Exactly solvable pieces for the spin-2 Heisenberg model on the J₁–J₂ honeycomb lattice, J = (1, −1/4)

Spins 2 sit on the infinite J₁–J₂ honeycomb lattice. Its 2D cell has two sites (A1, A2), and A2(−1,0) is A2 shifted by (−1,0) cells. Each cell's nine bonds form two symmetry classes:
class 1, J₁ = 1: A1–A2, A1–A2(−1,0), A1–A2(0,−1) (first neighbours, making a connected net)
class 2, J₂ = −1/4: A1–A1(1,0), A1–A1(0,1), A1–A1(1,−1), A2–A2(1,0), A2–A2(0,1), A2–A2(1,−1) (second neighbours, making separate nets)
H = Σ J Sᵢ·Sⱼ counts each bond once, with ħ = 1. Bound the ground-state energy per site, e.

Decimal bounds are rounded outwards (lower ones down, upper ones up). Gaps and percentages come from the printed numbers.

Let cₖ be the mean of ⟨S·S⟩ over class k. The classes have 3/2 and 3 bonds per site, so e = (3/2)c₁ − (3/4)c₂. An operator inequality on a small piece, averaged over its symmetry copies, constrains c₁ and c₂ in any state. Minimizing e under such constraints gives a lower bound. A piece's sites are numbered as listed, and a sum of spins shares its letter with its quantum number.

Single bonds allow −6 ≤ c₁, c₂ ≤ 4, so e ≥ −12, with the optimum c = (−6, 4).

Stars.
(a) On the three-arm star {A1, A2, A2(−1,0), A2(0,−1)}, K = S₂+S₃+S₄ and T = S₁+K give S₁·K = (1/2)T(T+1) − (1/2)K(K+1) − 3, with minimum −14 at (K, T) = (6, 4) (next −12 at (5, 3), then −10 at (4, 2)). Its three bonds of class 1 give 3c₁ ≥ −14, which the last optimum's −18 violates.
By c₂ ≤ 4 and (a), e = (3/4)(−c₂) + (1/2)(3c₁) ≥ −3 − 7 = −10, now at c = (−14/3, 4).

Simplices gain nothing, as c = (−14/3, 4) still satisfies all 3 inequalities kept for these pieces, which aren't listed here.

Complete multipartite pieces gain nothing, as c = (−14/3, 4) still satisfies all 3 inequalities kept for these pieces, which aren't listed here.

Pieces with weighted inner bonds.
(b) On the tailed triangle {A1, A2(−1,0), A2, A2(0,−1)}, K = S₃+S₄, L = S₂+K and T = S₁+L give 2S₁·L + S₃·S₄ = T(T+1) − L(L+1) + (1/2)K(K+1) − 12, with minimum −24 at (K, L, T) = (3, 5, 3) and (4, 6, 4) (next −23 at (2, 4, 2)). Its bonds 1–2, 1–3, 1–4 (class 1) and 3–4 (class 2), counted with their weights, give 6c₁ + c₂ ≥ −24, which the last optimum's −24 just meets.
They gain nothing, as c = (−14/3, 4) still satisfies all 206 inequalities kept for these pieces. The others aren't listed here.

Trial states give upper bounds.
Put A2 down and A1 up in every cell. Then 3 of 3 and 0 of 6 bonds are antiparallel, so c = (−4, 4) and e ≤ −9.
On each antiparallel bond, with i up and j down, now apply exp(−2iθ SˣᵢSʸⱼ), and write s = sin θ, u = cos θ. These gates commute, and a partner of spin S shortens a site's mean spin by u^(2S). Summing 2S over a site's partners gives m = 12. With g = uᵐ⁻¹, a gated bond's ⟨S·S⟩ is multiplied by gᵢgⱼ + s(gᵢ + gⱼ), and any other's by u^(2S) for each partner that its ends don't share:
  c₁ = −4u²² − 8su¹¹
  c₂ = 4u¹⁶
At s = 0.06, c ≈ (−4.3150, 3.8862) and e ≤ −9.3871.

Each row keeps the pieces above it, except in the last column. Gaps run from the exact fractions above to the −9.3871 of the gated state, relative to its magnitude.
pieces added | inequalities kept for these pieces (the strongest for each left side) | e ≥ | gap | e ≥ from these and single bonds
single bonds | 4 | −12.0000 | 28% | −12.0000
stars | 7 | −10.0000 | 6.5% | −10.0000
simplices | 3 | −10.0000 | 6.5% | −12.0000
complete multipartite pieces | 3 | −10.0000 | 6.5% | −12.0000
pieces with weighted inner bonds | 206 | −10.0000 | 6.5% | −10.0000
The last column also rests on:
  for pieces with weighted inner bonds, e = (−c₂) + (1/4)(6c₁ + c₂) ≥ −4 − 6 = −10
Of the inequalities kept in all rows together, 217 aren't printed above, as no bound in the table needs them.

So −10.0000 ≤ e ≤ −9.3871. The gated state leaves slack 0.1138 in c₂ ≤ 4 and 1.0550 in (a). Multiplied by 3/4 and 1/2, that is 14% and 86% of the gap of 0.6129. With e ≤ −9.3871, the inequalities above force −4.667 ≤ c₁ ≤ −4.258; c₂ ≥ 3.387. Separable pairs have c₁ ≥ −4, so there are entangled bonds in class 1.